Three lower bounds compared for a sextic single well

A particle on the line has H = −d²/dx² + V with V = x⁶ + x²/2 + x/2 (ħ²/2m = 1). E₀ is its lowest energy. Bound E₀ by a solvable potential, by a factorization and by Temple's inequality.

Bounds are rounded outwards (lower ones down, upper ones up). Gaps, percentages and ratios of misses come from the rounded numbers as printed.

The harmonic potential V₀ = x² + x/2 has levels eₙ = (2n + 1) − 1/16. Since
  V − V₀ + 1/6 = x⁶ − x²/2 + 1/6 = x²(x² − 1/2)² + (x² − 3/8)² + 5/192 ≥ 0
min–max gives E₀ ≥ 15/16 − 1/6 = 37/48.

For real W(x), integrating ‖ψ′ + Wψ‖² by parts gives H = A†A + U, with A = d/dx + W and U = V + W′ − W². As A†A ≥ 0, E₀ ≥ inf U, and a number lies under U if the difference can be written with no negative term. With W = kx³ + bx + a, U = (1 − k²)x⁶ − 2bkx⁴ − 2akx³ + (−b² + 3k + 1/2)x² + (1/2 − 2ab)x + b − a², and inf U is largest near a = 0.146, b = 1.23 and k = 0.534. For W = 21x³/40 + 49x/40 + 3/20,
  W′ = 63x²/40 + 49/40 and W² = 441x⁶/1600 + 1029x⁴/800 + 63x³/400 + 2401x²/1600 + 147x/400 + 9/400
  U = 1159x⁶/1600 − 1029x⁴/800 − 63x³/400 + 919x²/1600 + 53x/400 + 481/400
  U − 47/40 = (x − 1)²[(1159/1600)(x² + x + 1/10)² + (141/8000)(x + 181/282)² + 5949/940000] + (1/600)(x + 2)² ≥ 0
so E₀ ≥ 47/40 = 1.175.

Let E₁ be the next level. The harmonic potential V₀ = 4x² + x/2 has levels eₙ = 2(2n + 1) − 1/64. Since
  V − V₀ + 13/5 = x⁶ − 7x²/2 + 13/5 = x²(x² − 1)² + 2(x² − 9/8)² + 11/160 ≥ 0
min–max gives E₁ ≥ 383/64 − 13/5 = 1083/320 > 10/3. If E₁ ≥ ρ, then (H − E₀)(H − ρ) ≥ 0, so a state of mean energy η < ρ and variance σ² gives Temple's bounds η − σ²/(ρ − η) ≤ E₀ ≤ η.

For ψ = φ = e^(−x²), (H − 1)ψ = (x⁶ − 7x²/2 + x/2 + 1)φ. Averaging over the normalized φ², x is Gaussian with mean 0 and variance 1/4, so ⟨x⟩ = 0, ⟨x²⟩ = 1/4, ⟨x³⟩ = 0, ⟨x⁴⟩ = 3/16, ⟨x⁶⟩ = 15/64, ⟨x⁷⟩ = 0, ⟨x⁸⟩ = 105/256 and ⟨x¹²⟩ = 10395/4096. Then
  (ψ, (H − 1)ψ) = ⟨x⁶ − 7x²/2 + x/2 + 1⟩ = 15/64 − 7/8 + 1 = 23/64
  ‖(H − 1)ψ‖² = ⟨x¹² − 7x⁸ + x⁷ + 2x⁶ + 49x⁴/4 − 7x³/2 − 27x²/4 + x + 1⟩ = 10395/4096 − 735/256 + 15/32 + 147/64 − 27/16 + 1 = 7147/4096
so η = 1 + 23/64 = 87/64 and σ² = 7147/4096 − (23/64)² = 3309/2048. Thus E₀ ≥ 87/64 − (3309/2048)/(10/3 − 87/64) = 13119/24256 > 0.540.

So 1.175 ≤ E₀ ≤ 1.360, a gap of 13% of the zero-point energy (1.39). Numerically (uncertified) E₀ ≈ 1.2731. On the same scale the lower bounds 0.770, 1.175 and 0.540 miss it by 36%, 7.1% and 53%, and the upper by 6.3%. Here the factorization comes 0.5031/0.0981 ≈ 5.1 times closer than the solvable potential.